Nine impenetrable particles of unequal masses

Point particles of masses 1, 3, 4, 1, 6, 1, 1, 6 and 4 keep that order in a hard box of length 1. H = −Σ(1/mᵢ)∂ᵢ², and ψ vanishes at every contact, so this is a billiard in a 9-simplex. Bound its ground energy E, in units of π².

Bounds are rounded outwards (lower ones down, upper ones up). Percentages come from the printed bounds.

Equal masses m are free fermions with E = 285/m, and adding mass lowers E, so 95/2 ≤ E ≤ 285.

Let s₀, …, s₉ be the gaps. Their product φ is positive, and its local energy Hφ/φ, whose minimum is a lower bound (Barta), is 2/(s₀s₁) + 2/(3s₁s₂) + 1/(2s₂s₃) + 2/(s₃s₄) + 1/(3s₄s₅) + 2/(s₅s₆) + 2/(s₆s₇) + 1/(3s₇s₈) + 1/(2s₈s₉). Apply AM–GM with the weights (8, 3, 3, 8, 2, 7, 7, 2, 5)/45. The resulting monomial is least at s = (8, 11, 6, 11, 10, 9, 14, 9, 7, 5)/90, so π²E ≥ 8×45³/(5⁵·6⁶·7²¹·8²⁴·9²¹·10¹⁰·11²²·12⁷·14¹⁴·20⁵)^(1/45), or E ≥ 92.32.

Dropping the kinetic energy of every (k + 1)-th particle turns it into a wall that may stand anywhere. A block between walls costs e/length², and by Hölder the blocks together cost at least (Σ∛e)³. Unequal blocks are triangles and tetrahedra, certified by finite elements. Their e and all cube roots are rounded down.

k | frozen particles | blocks' masses and e | cost
1 | 1, 3, 5, 7, 9 | (3) 1/3; (1) 1; (1) 1; (6) 1/6 | (0.693 + 1 + 1 + 0.550)³ ≥ 34.10
1 | 2, 4, 6, 8 | (1) 1; (4) 1/4; (6) 1/6; (1) 1; (4) 1/4 | (1 + 0.629 + 0.550 + 1 + 0.629)³ ≥ 55.21
2 | 1, 4, 7 | (3, 4) 1.450; (6, 1) 2.475; (6, 4) 1.031 | (1.131 + 1.352 + 1.010)³ ≥ 42.61
2 | 2, 5, 8 | (1) 1; (4, 1) 2.812; (1, 1) 5; (4) 1/4 | (1 + 1.411 + 1.709 + 0.629)³ ≥ 107.1
2 | 3, 6, 9 | (1, 3) 3.111; (1, 6) 2.475; (1, 6) 2.475 | (1.459 + 1.352 + 1.352)³ ≥ 72.14
3 | 1, 5, 9 | (3, 4, 1) 6.896; (1, 1, 6) 8.718 | (1.903 + 2.058)³ ≥ 62.14
3 | 2, 6 | (1) 1; (4, 1, 6) 5.466; (1, 6, 4) 5.857 | (1 + 1.761 + 1.802)³ ≥ 95.00
3 | 3, 7 | (1, 3) 3.111; (1, 6, 1) 9.806; (6, 4) 1.031 | (1.459 + 2.140 + 1.010)³ ≥ 97.90
3 | 4, 8 | (1, 3, 4) 6.752; (6, 1, 1) 8.718; (4) 1/4 | (1.890 + 2.058 + 0.629)³ ≥ 95.88

Each particle moves in k of its k + 1 rows, so E ≥ 34.10 + 55.21 ≥ 89.31, E ≥ (42.61 + 107.1 + 72.14)/2 ≥ 110.9 and E ≥ (62.14 + 95.00 + 97.90 + 95.88)/3 ≥ 116.9. From above, try Πsᵃ, with a power a for each gap.

gap | adjacent Σ1/m | a | Σ(1/m)/(2a − 1) | mean s
s₀ | 1 | 3/2 | 1/2 | 4/38 = 0.105
s₁ | 1 + 1/3 = 4/3 | 3/2 | 2/3 | 4/38 = 0.105
s₂ | 1/3 + 1/4 = 7/12 | 5/4 | 7/18 | 3.5/38 = 0.092
s₃ | 1/4 + 1 = 5/4 | 3/2 | 5/8 | 4/38 = 0.105
s₄ | 1 + 1/6 = 7/6 | 3/2 | 7/12 | 4/38 = 0.105
s₅ | 1/6 + 1 = 7/6 | 3/2 | 7/12 | 4/38 = 0.105
s₆ | 1 + 1 = 2 | 7/4 | 4/5 | 4.5/38 = 0.118
s₇ | 1 + 1/6 = 7/6 | 3/2 | 7/12 | 4/38 = 0.105
s₈ | 1/6 + 1/4 = 5/12 | 1 | 5/12 | 3/38 = 0.079
s₉ | 1/4 | 1 | 1/4 | 3/38 = 0.079

With Σ(2a + 1) = 38 and the fourth column's sum, Dirichlet's integral gives π²E ≤ 37×36×(1943/360)/4. A polynomial factor improves on it:

degree | terms | E ≤ | excess over 116.9 | time
0 | 1 | 182.2 | 56% | 10 ms
1 | 10 | 179.4 | 53% | 10 ms
2 | 55 | 164.0 | 40% | 20 ms
3 | 220 | 159.5 | 36% | 80 ms

So 116.9 ≤ E ≤ 159.5, where the lower bound is that of k = 3. The last trial state has the mean gaps (0.101, 0.110, 0.086, 0.109, 0.106, 0.108, 0.128, 0.108, 0.077, 0.067).